⁸⁰Y in the p1/2–g9/2 shell model with a Gaussian force

⁸⁰Y is modelled as one proton and three neutrons outside an inert ⁷⁶Sr core, in the finite basis of the orbits 1p1/2 and 0g9/2 at ε = 0 and 0.9 MeV. They interact only through the force v exp(−r₁₂²/(0.8 b)²), for oscillator orbitals of length b, with v = −48, −32, 0 and 0 MeV in triplet-even, singlet-even, triplet-odd and singlet-odd states. Bound the ground-state energy E, the lowest of 208 levels.

Bounds are rounded outwards (lower ones down, upper ones up). Gaps come from the printed numbers.

Diagonal elements of the interaction V, in MeV:
p1/2–p1/2, J = 0, 1: −0.63, −1.33
p1/2–g9/2, J = 4, 5: −1.04, −0.68 (T = 0) and −0.02, −0.35 (T = 1)
g9/2–g9/2, J = 0…9: −1.30, −1.13, −0.50, −0.69, −0.25, −0.55, −0.16, −0.66, −0.12, −1.62
Between J = 0 pairs in p1/2, g9/2, V ≈ [−0.63, −0.42; −0.42, −1.30].

Average over all determinants of protons (p1/2)¹, neutrons (p1/2)² (g9/2)¹. Pair counts times means of the unrounded V, isospin 0 then 1, are 1.5·(−1.333) + 1.5·(−0.627) for p1/2–p1/2 and 0.5·(−0.842) + 2.5·(−0.202) for p1/2–g9/2. With Σε = 0.9, this centroid gives E ≤ −2.96.

H is the sum over 6 pairs of V + (ε₁ + ε₂)/3, whose lowest eigenvalues, with their (J, T), are at least −1.463 (1⁺, 0), −1.087 (0⁺, 1), −1.023 (9⁺, 0) and −0.738 (4⁻, 0). So E ≥ 6·(−1.463) ≥ −8.78. By Yang's bound one pair state holds at most 4·22/(2·24) = 11/6 pairs, so filling the multiplets gives E ≥ (11/2)·(−1.463) + (1/2)·(−1.087) ≥ −8.59.

Minimizing ⟨H⟩ over two-body density matrices that obey necessary conditions gives a lower bound. Coupled to good angular momentum, the matrix has 18 entries, with ⟨T²⟩ ≥ 2. D, Q and G require ⟨O†O⟩ ≥ 0 for O = aa, a†a† and a†a, and T1 and T2 require ⟨O†O + OO†⟩ ≥ 0 for a†a†a† and a†a†a, in blocks labelled by the rank, parity and isospin of O. Where a row's optimum clearly violates a block not yet imposed, one is named. The last row gives up isospin averaging, to fix exactly Z = 1 valence proton.
conditions | blocks, largest size | E ≥ | gap | violated eigenvalue | time
D | 14, 2 | −7.28 | 254% | G(5⁻, 0): −0.24 | 10 ms
DQ | 28, 2 | −7.28 | 254% | G(5⁻, 0): −0.24 | 20 ms
DG | 38, 2 | −4.67 | 93% | T2(1/2⁻, 1/2): −0.045 | 30 ms
DQG | 52, 2 | −4.67 | 93% | T2(1/2⁻, 1/2): −0.045 | 40 ms
+T1 | 93, 5 | −4.67 | 93% | T2(1/2⁻, 1/2): −0.045 | 80 ms
+T2 | 140, 16 | −4.59 | 88% | – | 0.2 s
+sharp Z | 156, 32 | −3.58 | 26% | – | 0.6 s
From above, Hartree–Fock (0.2 s) gives −2.97 and diagonalization in the better parity sector (92 states, 20 ms) gives −3.16. So −3.58 ≤ E ≤ −3.16 MeV, with the lower bound from the +sharp Z row, whose own certificate isn't printed. Gaps to that upper bound are shares of 1.62 MeV, the depth of V's lowest eigenvalue.

In the trial state, the DQG certificate's squares make up its gap of 1.51 MeV (G 95%, D 5%). Of its 24 G blocks, these matter most. Listed, from unrounded values, are the lowest eigenvalue at the DQ optimum, the MeV lost if the block is dropped, its squares' value in the trial state, and the main transitions in its leading square.
block | eigenvalue | loss | value | transitions
(1⁺, 0) | −0.16 | 0.75 | 0.86 | 68% g9/2→g9/2, 32% p1/2→p1/2
(5⁻, 0) | −0.24 | 0.35 | 0.11 | 94% g9/2→p1/2, 6% p1/2→g9/2
(9⁺, 0) | −0.12 | 0.045 | 0.19 | 100% g9/2→g9/2
(4⁻, 0) | −0.10 | 0.018 | 0.02 | 98% g9/2→p1/2
(5⁺, 0) | −0.15 | 0.017 | 0.23 | 100% g9/2→g9/2

The orbits' occupations (uncertified), and the number of pairs in the fullest J = 0 isotriplet, with I the total spin:
optimum | p1/2 | g9/2 | pairs | ⟨I²⟩
DQ | 2.38 | 1.62 | 4.00 | −79.6
DQG | 2.68 | 1.32 | 2.03 | 15.5
+T1 | 2.68 | 1.32 | 2.03 | 15.5
+T2 | 2.99 | 1.01 | 2.31 | 0.1
Hartree–Fock | 3.00 | 1.00 | 1.50 | 21.0
diagonalization | 2.83 | 1.17 | 1.42 | 20.0

With ⟨H⟩ ≤ −3.16 added, the last rung proves that the lowest state has, on average, 1.63 to 2.96 nucleons in p1/2 and 1.04 to 2.37 in g9/2.